First stop band for sound in a laminate of two layers

Longitudinal waves cross an infinite laminate of period 1, obeying −(p u′)′ = λ w u with λ = (2πν)². Its layers have thicknesses d = 0.9 and 0.1, moduli p = 5 and 1, and densities w = 12 and 2. Bound the frequencies ν₁ and ν₂ at the edges of the first gap.

Bounds are rounded outwards (lower ones down, upper ones up). Percentages come from the printed numbers, and those after “at least” are rounded down.

The edges are the two lowest antiperiodic eigenvalues λⱼ = 1/xⱼ, and by Hadamard's theorem the period's transfer matrix has (2 + tr T)/4 = Π(1 − λxⱼ). A layer with r = d/p, m = wd and φ² = λrm multiplies (u, pu′) by [[cos φ, r sin φ/φ], [−λm sin φ/φ, cos φ]]. The running product T is a power series with exact rational coefficients, shown here cut short and rounded:

through layer | r | m | T₁₁ | T₁₂ | T₂₁ | T₂₂
1 | 0.18 | 10.8 | 1 − 0.972λ + 0.157464λ² | 0.18 − 0.05832λ | −10.8λ + 3.4992λ² | 1 − 0.972λ + 0.157464λ²
2 | 0.1 | 0.2 | 1 − 2.062λ + 0.52072λ² | 0.28 − 0.15765λ | −11λ + 3.8023λ² | 1 − 1.018λ + 0.17898λ²

The full, unrounded product has
(2 + tr T)/4 ≈ 1 − 0.77 λ + 0.174926 λ² − 0.0149860 λ³ + 0.000665722 λ⁴ − 1.80481×10⁻⁵ λ⁵ + …

The xⱼ are the Green's operator's eigenvalues, all positive, and Newton's identities give its traces sₙ = Σ xⱼⁿ:
s₁ = Σr Σm/4 = 0.28×11/4 = 0.77
s₂ ≈ 0.77 s₁ − 0.174926 × 2 ≈ 0.243048
s₃ ≈ 0.77 s₂ − 0.174926 s₁ + 0.0149860 × 3 ≈ 0.0974119
s₄ ≈ 0.77 s₃ − 0.174926 s₂ + 0.0149860 s₁ − 0.000665722 × 4 ≈ 0.0413681
s₅ ≈ 0.77 s₄ − 0.174926 s₃ + 0.0149860 s₂ − 0.000665722 s₁ + 1.80481×10⁻⁵ × 5 ≈ 0.0180335

Since x₁ ≤ s₁, ν₁ ≥ 0.181 (Lyapunov, Krein). The ratio sₙ/sₙ₋₁ bounds x₁ from below, being a weighted mean of the xⱼ. Likewise the roots of (s₃ − xs₂)(s₅ − xs₄) = (s₄ − xs₃)² are Ritz values, and bound x₁ and x₂ from below. From these s₂ to s₅, x² − 0.62485x + 0.080229 ≈ 0, so x₁ ≥ 0.44425 and x₂ ≥ 0.180. Each leaves less of s₅ for the other: x₁⁵ + x₂⁵ ≤ s₅, with x₂ ≤ x₁, gives x₁ ≤ 0.44700 and x₂ ≤ 0.236. The exact traces confirm all four. Without rounding, in terms of ν = 1/(2π√x), and ending at other traces, against a true gap of about 0.11376 (uncertified, from the roots of 2 + tr T):

last trace | ν₁ | ν₂ | share of the gap proved
1 | ≥ 0.181 | ≥ 0.256 | none
2 | [0.226, 0.284] | ≥ 0.269 | none
3 | [0.234, 0.252] | ≥ 0.280 | 24.6%
4 | [0.2370, 0.2425] | [0.296, 0.555] | 47.0%
5 | [0.23805, 0.23879] | [0.327, 0.375] | 77.5%
6 | [0.238256, 0.238317] | [0.3462, 0.3555] | 94.8%
7 | [0.2382746, 0.2382794] | [0.3509, 0.3526] | 99.0%
8 | [0.2382761, 0.2382765] | [0.35185, 0.35214] | 99.8%
9 | [0.2382762, 0.2382763] | [0.352005, 0.352056] | 99.97%

Nine traces take 18 ms and forbid 0.2382763 < ν < 0.352005, a band 39% as wide as its central frequency. By their upper bounds, the two edges supply at least 57% and 26% of s₁, and 91% and 8.7% of s₃. The travel time is Σ√(rm) ≈ 1.394 + 0.1414, so Bragg's condition gives ν ≈ 0.326, inside the gap.